TM gap above band 8 of a rectangular photonic crystal of round rods, with plane group pg

Light in the plane of an infinite crystal obeys −∇²E = (2πν)² εE, for the field perpendicular to the plane, where ν is 1 over the vacuum wavelength. The cell is spanned by perpendicular vectors of lengths 1 and 0.8. With centres in fractional coordinates, ε = 16 in discs of radius 0.06 centred at (0, 0) and (0, 1/2); ε = 16 in discs of radius 0.12 centred at (0.45, 0.45) and (0.55, 0.95); and ε = 1 elsewhere. Bound max ν₈(k) and min ν₉(k) over the Brillouin zone.

Bounds, including that on |k|, are rounded outwards (lower ones down, upper ones up). So are the percentages that bound gap/midgap, which come from the printed bounds on ν.

Wave vectors are listed in the reciprocal basis, so exp(2πi G·r) is periodic for integers G = (h, j), and |G|² = h² + 1.5625j². The discs fill f = 2×π×0.06²/0.8 ≈ 0.02827 and 2×π×0.12²/0.8 ≈ 0.1131 of the cell. So ε has mean 3.121 and Fourier coefficients 15 × Σ f F S, where F = 2J₁(x)/x at x = 2π|G| × radius, and S is the mean of exp(−2πi G·r) over the centres. These are the first few, with each entry calculated from unrounded values:

G | G² | x | F | S | coefficient
(1, 0) | 1 | 0.38, 0.75 | 0.982, 0.931 | 1, −0.951 | −1.085
(0, 1) | 1.5625 | 0.47, 0.94 | 0.972, 0.893 | 0, 0 | 0
(1, 1) | 2.5625 | 0.60, 1.21 | 0.955, 0.829 | 0, −0.095 + 0.294i | −0.134 + 0.413i
(2, 0) | 4 | 0.75, 1.51 | 0.931, 0.741 | 1, 0.809 | 1.412
(2, 1) | 5.5625 | 0.89, 1.78 | 0.904, 0.654 | 0, 0.182 − 0.559i | 0.201 − 0.620i
(0, 2) | 6.25 | 0.94, 1.88 | 0.893, 0.617 | 1, 0.809 + 0.588i | 1.225 + 0.615i
(1, 2) | 7.25 | 1.02, 2.03 | 0.877, 0.566 | 1, −0.769 − 0.559i | −0.367 − 0.537i

Write [g] for a function's matrix in the kept plane waves. Ritz's method, with [ε], gives upper bounds. By Cauchy–Schwarz, multiplication by a positive g is at least the operator that is [1/g]⁻¹ on those waves and 0 on the rest. Apply that to g = c − ε, with a constant c > 16. The omitted waves then decouple and see ε = c. So replacing [ε] by c − [1/g]⁻¹ gives lower bounds, so long as each omitted wave has |k + G|² ≥ cν².

Symmetry and time reversal leave 1/4 of the zone, a quadrilateral with corners Γ = (0, 0), X = (1/2, 0), Y = (0, 1/2) and S = (1/2, 1/2). There |k| ≤ 0.8004, so c = (least omitted |G| − 0.8004)²/1.24², rounded down, serves up to ν = 1.24. Where a coarse search puts the edges:

waves | next G² | c | ν₈ at Γ | ν₉ at X | time
15 | 6.25 | 1.87 | ≤ 1.326, no lower bound | ≤ 1.254, no lower bound | 4 ms
47 | 18.0625 | 7.73 | ≤ 0.944, no lower bound | ≤ 1.077, no lower bound | 9 ms
133 | 55.0625 | 28.5 | [0.836, 0.868] | [1.020, 1.045] | 78 ms
353 | 140.5625 | 79.4 | [0.8601, 0.8653] | [1.0382, 1.0412] | 1.0 s

With 353 waves, the symmetry points and corners have:

k | vacuum ν² | ν₈ | ν₉
Γ | 0, 1 (×2), 25/16 (×2), 41/16 (×4) | [0.860, 0.866] | [1.102, 1.107]
X | 1/4 (×2), 29/16 (×4), 9/4 (×2), 61/16 (×4) | [0.859, 0.865] | [1.038, 1.042]
Y | 0.39 (×2), 1.39 (×4), 3.52 (×2), 4.39 (×4) | [0.810, 0.816] | [1.154, 1.160]
S | 0.64 (×4), 2.64 (×4), 3.77 (×4) | [0.810, 0.817] | [1.139, 1.146]

The quadratic form is convex in k. So on a triangle, the top Ritz value in the centre's eight lowest states is greatest at a corner, and bounds ν₈ from above. Five triangles give ν₈ ≤ 0.8883, as the worst cell keeps the better bound that the same test gave on a larger cell, from which it was cut:

corners | its ν there | bound kept from a larger cell
Γ, (0, 1/4), (1/4, 1/4) | 0.8780, 0.8554, 0.8562 | –
Γ, X, (1/4, 1/4) | 0.8739, 0.8725, 0.8625 | –
(0, 1/4), Y, (1/4, 1/4) | 0.8549, 0.8267, 0.8554 | –
(1/4, 1/4), Y, S | 0.8587, 0.8276, 0.8304 | –
(1/4, 1/4), X, S | 0.8533, 0.8895, 0.8360 | 0.8883 on Γ, X, S

For ν₉, take the lower-bound form, replace it by its tangent in k at the centre, and add a large penalty, of rank eight, on its own eight lowest states there. The least eigenvalue is then at most ν₉², and concave in k, so it's least at a corner. Five triangles give ν₉ ≥ 1.0158:

corners | its ν there
Γ, Y, S | 1.0417, 1.1303, 1.0749
Γ, (1/4, 0), (1/4, 1/4) | 1.0923, 1.0590, 1.0761
(1/4, 0), X, (1/4, 1/4) | 1.0574, 1.0158, 1.0773
(1/4, 1/4), X, (1/2, 1/4) | 1.0762, 1.0167, 1.0640
(1/4, 1/4), (1/2, 1/4), S | 1.0743, 1.0650, 1.1242

Now bisect the worst cell repeatedly, each half keeping its parent's bound if that is better.

triangles | max ν₈ ≤ | min ν₉ ≥ | gap/midgap ≥ | time
2 + 2 | 0.9064 | 1.0044 | 10.2% | 0.7 s
5 + 5 | 0.8883 | 1.0158 | 13.3% | 2.3 s
20 + 20 | 0.8672 | 1.0380 | 17.9% | 9.5 s
80 + 20 | 0.8653 | 1.0380 | 18.1% | 17 s

So 0.8653 < ν < 1.0380 has no TM mode. Conversely ν₈ ≥ 0.8601 at Γ and ν₉ ≤ 1.0412 at X, which encloses both edges and limits the ratio to 19.1%. Before rounding, the cutoff's uncertainty in those two levels makes up nearly all of the enclosures' combined width. Those two Ritz states hold 96% and 42% of their electric energy where ε = 16.

With 147 waves and other sizes:

radius | max ν₈ | min ν₉
0.045, 0.105 | [0.889, 0.963] | [1.050, 1.074]
0.055, 0.115 | [0.835, 0.896] | [1.019, 1.057]
0.065, 0.125 | [0.793, 0.843] | [0.976, 1.027]
0.075, 0.135 | [0.757, 0.798] | [0.924, 0.983]

Raising ε anywhere lowers every frequency, so 0.896 < ν < 0.976 stays free of TM modes even if each radius errs independently by up to 0.005.